Lattice gas on the hcp lattice, with a hard core, V₁′ and V₂

The infinite hcp lattice consists of the integer points (x, y, z) with x − y ≡ 0 mod 3 for even z and x − y ≡ 1 mod 3 for odd z, with metric R² = x² + xy + y² + 2z². Each site has an occupation n = 0 or 1, and H = Σ V nᵢnⱼ, counting each pair once, with couplings labelled by symmetry class. No two particles may form a pair of class 1.

class | R² | example | pairs per site
1 | 3 | (0,0,0) to (1,1,0), Δz = 0 | 3
1′ | 3 | (0,0,0) to (1,0,1), Δz = ±1 | 3
2 | 6 | (0,0,0) to (0,2,1) | 3

Bound the least energy per site E₀ at each density θ from 0 to close packing, for (V₁′, V₂) = (8, −3), (12, 1), (1, 1) and (−3, 1).

With spatial averages θ = ⟨n⟩ and P = ⟨nᵢnⱼ⟩, the energy per site is E = 3V₁′P₁′ + 3V₂P₂. An inequality that holds in every state of a small cluster can be averaged over all the cluster's symmetry images. That makes it a linear constraint on these moments in any configuration, periodic or not. Below, a, b, c, … are the values on a cluster's sites, in order, and brackets give the classes of their pairs. Coexisting domains of two structures attain the chord between their points (θ, E). Kanamori's method proves a chord to be E₀ by writing E minus the chord as a sum of nonnegative terms.

For (8, −3), E = 24P₁′ − 9P₂. A search of periodic cells suggests these structures, with moments (θ, P₁′, P₂):
I: the empty lattice; (0, 0, 0); E = 0
II: particles only at (0,0,0), (0,2,1), with periods (0,0,2), (2,2,0), (−2,4,0) (8-site cell, D0₁₉ order); (1/4, 0, 1/4); E = −9/4
III: particles only where x + y ≡ 0 mod 3 (6-site cell, space group Cmcm); (1/3, 1/9, 1/9); E = 5/3

On the tetrahedron a (0,0,0), b (1,1,0), c (−1,2,0), d (1,0,1) [ab, ac, bc excluded; ad, bd in class 1′; cd in 2], the integer N = a+b+c−d has ⟨N⟩ = 2θ and ⟨N²⟩ = 4θ − 4P₁′ − 2P₂, so N(N−1) ≥ 0 gives L₁ = θ − 2P₁′ − P₂ ≥ 0.
Chord I–II is exact, as E + 9θ = 9L₁ + 42P₁′ ≥ 0.
On the regular tetrahedron a (2,−1,0), b (0,0,0), c (1,1,0), d (1,0,1) [ab, ac, bc excluded; ad, bd, cd in 1′], N = a+b+c+d has ⟨N⟩ = 4θ and ⟨N²⟩ = 4θ + 6P₁′, so (N−1)(N−2) ≥ 0 gives L₂ = 1 − 4θ + 3P₁′ ≥ 0.
Chord II–III is exact, as E − (47θ − 14) = 9L₁ + 14L₂ ≥ 0.
On (0,0,0), (1,1,0), (−1,2,0) [all pairs excluded], only one particle fits, so L₃ = 1 − 3θ ≥ 0.
Also 1/3 − θ = (1/3)L₃, so III is close-packed.

So at chemical potential μ the ground state has θ = 1/4 for −9 < μ < 47. A linear program at fixed θ also bounds E₀, starting from the range that the one-site moment leaves each term alone (Fréchet's inequalities). The table gives its bound at the θ of II and III as larger clusters are admitted, and the worst gap there, relative to |E| = 9/4 of II.

θ | 1/4 | 1/3 | gap
each term alone (Fréchet) | −9/4 | −3 | 207%
plus L on ≤ 3 sites | −9/4 | −3 | 207%
plus L on ≤ 4 sites | −9/4 | 5/3 | 0

For (12, 1), E = 36P₁′ + 3P₂. The candidates are:
I: θ = 0, E = 0
IV: particles only where 2x + 3z ≡ 0 mod 6 (6-site cell, space group P-62m); (1/6, 0, 0); E = 0
V: particles only where y + 2z ≡ 0 mod 4 (8-site cell, space group Pmmn); (1/4, 0, 1/6); E = 1/2
III: θ = 1/3, E = 13/3

Chord I–IV is exact, as E = 36P₁′ + 3P₂ ≥ 0.
On the regular octahedron a (0,0,0), b (1,1,0), c (−1,2,0), d (1,0,1), e (−1,1,1), f (0,2,1) [ab, ac, bc, de, df, ef excluded; ad, ae, bd, bf, ce, cf in 1′; af, be, cd in 2], N = a+b+c+d+e+f has ⟨N⟩ = 6θ and ⟨N²⟩ = 6θ + 12P₁′ + 6P₂, so (N−1)(N−2) ≥ 0 gives L₄ = 1 − 6θ + 6P₁′ + 3P₂ ≥ 0.
Chord IV–V is exact, as E − (6θ − 1) = L₄ + 30P₁′ ≥ 0.
Chord V–III is exact, as E − (46θ − 11) = 10L₂ + L₄ ≥ 0.
So θ = 1/6 for 0 < μ < 6 and θ = 1/4 for 6 < μ < 46. At θ = 1/3 the linear program's bound, with Fréchet's inequalities always kept, drops from 13/3 to 1 without L₂ and 4 without L₄. No other single L matters there.

For (1, 1), E = 3P₁′ + 3P₂. The candidates are:
I: θ = 0, E = 0
IV: θ = 1/6, E = 0
VI: particles only at (0,0,0), (1,3,1), with periods (0,0,2), (2,2,0), (−2,4,0) (8-site cell, space group Cmcm); (1/4, 1/12, 0); E = 1/4
III: θ = 1/3, E = 2/3

Chord I–IV is exact, as E = 3P₁′ + 3P₂ ≥ 0.
Chord IV–VI is exact, as E − (3θ − 1/2) = (1/2)L₄ + (3/2)P₂ ≥ 0.
On the sites of L₂, N = a+b+c−d has ⟨N⟩ = 2θ and ⟨N²⟩ = 4θ − 6P₁′, so N(N−1) ≥ 0 gives L₅ = θ − 3P₁′ ≥ 0.
Chord VI–III is exact, as E − (5θ − 1) = L₄ + L₅ ≥ 0.
So θ = 1/6 for 0 < μ < 3 and θ = 1/4 for 3 < μ < 5. At θ = 1/3 the linear program's bound drops from 2/3 to 1/3 without L₄ and 1/2 without L₅. No other single L matters there.

For (−3, 1), E = −9P₁′ + 3P₂. The candidates are:
I: θ = 0, E = 0
VI: θ = 1/4, E = −3/4
III: θ = 1/3, E = −2/3

Chord I–VI is exact, as E + 3θ = 3L₅ + 3P₂ ≥ 0.
Chord VI–III is exact, as E − (θ − 1) = L₄ + 5L₅ ≥ 0.
So θ = 1/4 for −3 < μ < 1. At θ = 1/4 the linear program's bound drops from −3/4 to −9/8 without L₅. No other single L matters there.

The searches whose results were kept took 0.05 s, with candidate clusters and inequalities already listed.